A Delsarte–Yudin test of the axes through a regular simplex with 14 vertices as a ground state of exp(−2r)/r on ℝP¹²

N = 14 undirected axes in ℝ¹³ act as classical particles. Two at an angle θ have the distance r = sin θ. The energy E sums exp(−2r)/r over all 91 pairs, and E₀ is its minimum. The candidate is the axes through the vectors in ℝ¹⁴ with 1 entry 13 and 13 entries −1, normalized, in the hyperplane of zero sum.

Bounds are rounded outwards (lower ones down, upper ones up).

Each has squared length 182. Moving j of the positive entries, in C(1, j) C(13, j) ways, lowers the dot product by 196j, so the inner product of the unit vectors is 1 − (14/13)j. For axes these inner products are squared.

Write exp(−2r)/r as f(t), with t = cos²θ. The zonal polynomials of ℝP¹² are P₁ = (13t − 1)/12, P₂ = (85t² − 30t + 1)/56, P₃ = (2261t³ − 1615t² + 255t − 5)/896, … Decimals are calculated from unrounded values, and then rounded.
t | partners n | f | P₁ | P₂ | P₃
1/169 | 13 | 0.13654423 | −1/13 | 421/28561 | −0.0039589
So E/N = ½ Σ n f = 0.8875375. The candidate's structure factors S_k = 1 + Σ n P_k are S₁ = 0, S₂ = 2618/2197, S₃ = 352184/371293, so it's a 1-design. Any configuration's S_k are sums of squares, and for h = Σ c_k P_k,
2E/N = 14c₀ − h(1) + Σ n (f − h) + Σ_(k≥1) c_k S_k.
A bound needs h ≤ f and c₁, c₂, … ≥ 0.

Equality needs h to touch f at the candidate's value of t, tangentially. That takes degree 1, which the design's strength covers. At t = 1/169, f = 0.13654423 and f′ = 0.2056285, so the tangent is h = 0.15114507 + 0.18981093 P₁. The slack f − h = (t − 1/169)² f⁽²⁾(ξ)/2 is nonnegative, like every derivative of f.

Hence E₀/N ≥ (14c₀ − h(1))/2 ≈ (14 × 0.15114507 − 0.340956)/2. Both slack sums vanish exactly on the candidate, so it is a ground state, and 0.887537 ≤ E₀/N ≤ 0.887538. Newton's products have no negative coefficient on P₁, P₂, …, so the proof works for every f with nonnegative derivatives: the candidate is universally optimal in Cohn and Kumar's sense.